Ising ring of six spins with a uniform cavity mode

With Pauli matrices X, Y, Z, and no cut-off on the quanta, whose energy is the unit,
H = h + a†a + gV(a + a†), g = 0.2,
h = 0.25(X₁ + X₂ + X₃ + X₄ + X₅ + X₆) − 0.25(Z₁Z₂ + Z₁Z₆ + Z₂Z₃ + Z₃Z₄ + Z₄Z₅ + Z₅Z₆),
V = Z₁ + Z₂ + Z₃ + Z₄ + Z₅ + Z₆.
Enclose the lowest energy E.

Bounds are rounded outwards (lower ones down, upper ones up). Gaps come from the printed numbers.

h has the lowest level −1.932. With |A|² = A†A, dropping |a + gV|² leaves h − 0.04V² ≥ −3.153, where
V² = 6 + 2(Z₁Z₂ + Z₁Z₃ + Z₁Z₄ + Z₁Z₅ + Z₁Z₆ + Z₂Z₃ + Z₂Z₄ + Z₂Z₅ + Z₂Z₆ + Z₃Z₄ + Z₃Z₅ + Z₃Z₆ + Z₄Z₅ + Z₄Z₆ + Z₅Z₆).
The bound ignores the commutators
C = [h, V] = −0.5i(Y₁ + Y₂ + Y₃ + Y₄ + Y₅ + Y₆),
D = [V, C] = −X₁ − X₂ − X₃ − X₄ − X₅ − X₆,
C†C = 1.5 + 0.5(Y₁Y₂ + Y₁Y₃ + Y₁Y₄ + Y₁Y₅ + Y₁Y₆ + Y₂Y₃ + Y₂Y₄ + Y₂Y₅ + Y₂Y₆ + Y₃Y₄ + Y₃Y₅ + Y₃Y₆ + Y₄Y₅ + Y₄Y₆ + Y₅Y₆).

Eigenstates have ⟨[H, Va]⟩ = ⟨(C − V)a − gV²⟩ = 0. Adding cg times this and its adjoint turns the square into |a + g(1 − c)V − gcC|², and leaves h − g²[(1 + c²)V² − c(1 − c)D + c²C†C]. Its lowest level, a lower bound on E for any c, is at least −3.152 at c = 0.01, −3.152 at 0.02, −3.152 at 0.03 and −3.153 at 0.05 (near the best of eleven values tried, 20 ms in all). For c = 0.02 the operator is
h − 0.040016V² + 0.000784D − 0.000016C†C = −0.24012 + 0.249216(X₁ + X₂ + X₃ + X₄ + X₅ + X₆) − 0.000008(Y₁Y₂ + Y₁Y₃ + Y₁Y₄ + Y₁Y₅ + Y₁Y₆ + Y₂Y₃ + Y₂Y₄ + Y₂Y₅ + Y₂Y₆ + Y₃Y₄ + Y₃Y₅ + Y₃Y₆ + Y₄Y₅ + Y₄Y₆ + Y₅Y₆) − 0.330032(Z₁Z₂ + Z₁Z₆ + Z₂Z₃ + Z₃Z₄ + Z₄Z₅ + Z₅Z₆) − 0.080032(Z₁Z₃ + Z₁Z₄ + Z₁Z₅ + Z₂Z₄ + Z₂Z₅ + Z₂Z₆ + Z₃Z₅ + Z₃Z₆ + Z₄Z₆).

The adiabatic bound works with the coordinate q = (a + a†)/2 instead. The zero-point energy of an oscillator of frequency κ gives a†a ≥ (1 − κ²)q² − (1 − κ)/2, and what is left can be minimized at each q. The lowest level of h + 0.4qV is concave in q, so it lies above its chords, and its slope is at most 2.4 in size. At q = 0, ±0.2, …, ±1.4 it is at least −1.932, −2.311, −2.746, −3.194, −3.648, −4.108, −4.571, −5.036. With κ = 0.15 the worst piece is −1.793 − 2.315q + 0.9775q² − 0.425, at q ≈ 1.184, so E ≥ −3.589. A finer and wider grid gives −3.588 at κ = 0.15, and a coherent state at q = 1.15 gives E ≤ −3.131.

Ritz gives −2.581 with 1 quantum, −2.894 with 2, −3.105 with 4 and −3.138419 with 8. From below, E ≥ x if every 64×64 pivot Fₙ = h + n − x − (n + 1)g²VFₙ₊₁⁻¹V is positive, where a completed square shows Fₙ ≥ n/2 for large n. With that and Ritz at 20 quanta, E is in [−3.1385090, −3.1385089] (0.1 s). Relative to the shift from h's level (≈ 1.21) the gaps are 1.2% (square), 1.1% (commutator) and 37% (adiabatic).

uncertified means | h | V² | D | C†C
lowest level at c = 0 | −1.81 | 33.49 | 1.74 | 1.32
at c = 0.02 | −1.81 | 33.51 | 1.74 | 1.32
Ritz state, with ⟨a†a⟩ ≈ 1.3 | −1.79 | 33.81 | 1.60 | 1.44

As g varies, with the lower bounds on the left:
g | square | commutator (c) | adiabatic (κ) | E | coherent state
0.05 | −1.994 | −1.994 (0.05) | −2.173 (0.75) | [−1.990, −1.989] | −1.964
0.1 | −2.198 | −2.198 (0.05) | −2.519 (0.5) | [−2.188, −2.187] | −2.169
0.15 | −2.580 | −2.579 (0.03) | −2.978 (0.3) | [−2.566, −2.565] | −2.555
0.2 | −3.153 | −3.152 (0.02) | −3.588 (0.15) | [−3.139, −3.138] | −3.131
0.3 | −4.875 | −4.874 (0.01) | −5.341 (0.1) | [−4.863, −4.862] | −4.858
0.4 | −7.350 | −7.349 (0.01) | −7.827 (0.05) | [−7.340, −7.339] | −7.337